The saturation field of the spin-1 Heisenberg period-three chain

Each cell n ∈ ℤ has spins aₙ, bₙ and cₙ of length 1 (ħ = 1), and

H = H₀ − h Sᶻ_total, with H₀ = Σₙ [aₙ·bₙ + 0.5 bₙ·cₙ − 0.25 cₙ·aₙ₊₁].

Bracket h_sat, the least h at which the polarized state is a ground state.

Bounds are rounded outwards (lower ones down, upper ones up), but values after ≈ are rounded to the nearest.

The polarized state has ⟨H₀⟩ = 1 + 0.5 × 1 − 0.25 × 1 = 1.25 per cell. A magnon (one spin lowered by a step) of momentum k costs an eigenvalue of h + T, where the Hermitian matrix T has

T_aa = −0.75, T_bb = −1.5, T_cc = −0.25, T_ab = 1, T_ac = −0.25 e^(−ik), T_bc = 0.5.

With u = cos k, det(h + T) = h³ − 2.5h² + 0.375h − 0.25u + 0.25. This is h(h² − 2.5h + 0.375) at k = 0 and h³ − 2.5h² + 0.375h + 0.5 at k = π. Over all k, the largest root in h occurs at k = 0. Below it a magnon lowers the energy, so h_sat ≥ h₁ = (5 + √19)/4 ≈ 2.33972.

For each spin let ν = s − Sᶻ and β = S⁺/√(2s). Then, summing the quadratic form over sites, H = const + β†(h + T)β + V, with

V = Σₙ [ν(aₙ)ν(bₙ) + 0.5 ν(bₙ)ν(cₙ) − 0.25 ν(cₙ)ν(aₙ₊₁) + (h − 0.75) ν(aₙ)(ν(aₙ) − 1)/2 + (h − 1.5) ν(bₙ)(ν(bₙ) − 1)/2 + (h − 0.25) ν(cₙ)(ν(cₙ) − 1)/2].

Magnons attract through ν(cₙ)ν(aₙ₊₁), so h₁ might not suffice.

From above, H is the sum of the translates of

K = a₂·b₂ + (1/2) b₂·c₂ − (1/4) c₁·a₂ − h[aᶻ₂ + bᶻ₂ + (1/2) (cᶻ₁ + cᶻ₂)],

whose polarized state lies below all its states with 1, 2, 3 and 4 magnons beyond h ≈ 2.449, 2.025, 1.577 and 1.282 respectively (no larger number needs more than the highest of these), so h_sat ≤ 2.449. Adding to K the best terms that cancel between translates gives 2.33973.

So 2.33972 ≤ h_sat ≤ 2.33973, which is within 0.00001 of h₁. The upper bound comes from K with the best terms added, by a separate certificate that is not printed.

With coupling g on cₙ·aₙ₊₁, the cluster a₁…c₂ confirms each h₁ as h_sat to 0.00001:

g | h₁ | reached at
−0.125 | (11 + √61)/8 ≈ 2.3513 | k = 0
−0.375 | (9 + √93)/8 ≈ 2.3305 | k = 0
−0.5 | (2 + √7)/2 ≈ 2.3229 | k = 0
−0.75 | (3 + √39)/4 ≈ 2.3112 | k = 0
−1 | (1 + √13)/2 ≈ 2.3028 | k = 0